Freezing one spin at a time: a lower bound for [5]radialene in the Hubbard model

The molecule is C₁₀H₁₀, with the SMILES C=C1C(=C)C(=C)C(=C)C1=C. Its 10 carbons, numbered in that order, have one π orbital each, and the 10 bonds are 1–2–3–4, 5–6, 7–8, 9–10, 2–9, 3–5, 5–7 and 7–9. The Hamiltonian is H = −t Σ hᵢⱼ + U Σ nᵢ↑nᵢ↓, where hᵢⱼ = Σσ (c†ᵢσ cⱼσ + h.c.) hops along a bond. Here t = 1 and U = 4, so energies are in units of t.

We bound E₀, the lowest energy of this finite lattice model with 10 π electrons, from below using only 10×10 matrices.

Bounds are rounded outwards (lower ones down, upper ones up), unless marked “about”. Gaps and percentages come from the printed numbers.

The Hückel levels are −2.414, −1.356 (twice), −0.477 (twice), 0.414, 0.738 (twice) and 2.095 (twice), so 10 free electrons close a shell below a gap of 0.891. Minimizing the one-body part and the interaction separately gives about −12.16. From above, the best determinant found, which breaks spin symmetry with |n↑ − n↓| up to 0.88, gives −4.267 and a Lanczos vector of spin 0 over 63,504 determinants gives E₀ ≤ −5.585, a correlation energy of 1.318.

Every multiplet has a state with five electrons of each spin. Write H = H↑ + H↓, where H↑ has the up spins' one-body terms and half of the interaction. The down electrons don't move in H↑ (a Falicov–Kimball model), so its minimum is found by freezing them on five atoms, raising those by 2, and filling the lowest five levels. H↓ has the same minimum. There are 252 patterns, in 32 symmetry classes, and all were bounded in interval arithmetic in <0.01 s. These are the lowest eight and the highest two. A bond is cut if just one of its ends holds a frozen electron.

frozen on | equivalent patterns | bonds cut | moving electrons there | energy ≥
{1, 4, 5, 8, 9} | 5 | 9 | 0.84 | −3.0999
{1, 3, 6, 7, 9} | 5 | 9 | 0.85 | −3.0781
{1, 4, 6, 7, 9} | 5 | 7 | 0.93 | −2.8768
{1, 4, 5, 7, 9} | 5 | 7 | 0.93 | −2.8431
{1, 4, 6, 8, 9} | 5 | 7 | 0.96 | −2.8387
{1, 3, 5, 7, 9} | 5 | 7 | 0.94 | −2.8248
{1, 2, 4, 5, 8} | 10 | 7 | 0.97 | −2.7212
{1, 2, 4, 6, 7} | 10 | 7 | 0.88 | −2.6923
{1, 2, 3, 4, 5} | 10 | 3 | 1.22 | −2.1709
{1, 2, 3, 5, 6} | 5 | 3 | 1.30 | −2.1551

With {1, 4, 5, 8, 9} frozen, the filled levels are −1.787, −0.872, −0.576, −0.118 and 0.253, and the next is 2.097. No pattern cuts more than its nine bonds. Before rounding, the filled levels add up to the table's first energy, so E₀ ≥ 2×(−3.0999) = −6.1998. That closes 91% of the distance from −12.16 to the upper bound and leaves 47% of the correlation energy.

Nothing yet makes the frozen and the moving electrons share one density, as the two spins do at Sᶻ = 0 in any multiplet. Adding Σ wᵢ(nᵢ↑ − nᵢ↓) to H↑ and subtracting it from H↓ leaves H unchanged, and keeps the halves mirror images. A moving electron now pays wᵢ and a frozen one −wᵢ. The table gives mean densities per spin and atom for the pattern above, each rounded on its own, and tuned values of w, with w₁ = 0.

equivalent atoms | frozen | moving | trial state | w
1, 4, 6, 8, 10 | 3/5 | 0.44 | 0.50 | 0
2, 3, 5, 7, 9 | 2/5 | 0.56 | 0.50 | 0.01

lowest patterns now | bonds cut | filled levels' sum ≥ | Σw over the pattern | energy ≥
{1, 4, 5, 8, 9} | 9 | −3.0717 | 0.02 | −3.0917
{1, 3, 6, 7, 9} | 9 | −3.0561 | 0.03 | −3.0861
{1, 4, 6, 7, 9} | 7 | −2.8487 | 0.02 | −2.8687
{1, 4, 5, 7, 9} | 7 | −2.8209 | 0.03 | −2.8509
{1, 3, 5, 7, 9} | 7 | −2.8088 | 0.04 | −2.8488
{1, 4, 6, 8, 9} | 7 | −2.8049 | 0.01 | −2.8149

So E₀ ≥ 2×(−3.0917) = −6.1834, and the gap shrinks by 3%, to 45% of the correlation energy. For other U and electron numbers N the same steps give:

U | N | a lowest pattern at w = 0 | bonds cut | E₀ ≥ | with tuned w | E₀ ≤ (determinant)
−4 | 10 | {1, 3, 6, 7, 9} | 9 | −26.200 | −26.181 | −24.292
0.5 | 10 | {1, 4, 5, 8, 9} | 9 | −10.996 | −10.996 | −10.910
2 | 10 | {1, 4, 5, 8, 9} | 9 | −8.375 | −8.365 | −7.230
8 | 10 | {1, 4, 5, 8, 9} | 9 | −3.913 | −3.907 | −2.222
16 | 10 | {1, 4, 5, 8, 9} | 9 | −2.157 | −2.157 | −1.121
4 | 8 | {1, 4, 6, 8} | 4 | −8.690 | −7.831 | −6.217
4 | 12 | {2, 3, 4, 5, 6, 7} | 4 | −0.349 | 0.110 | 1.818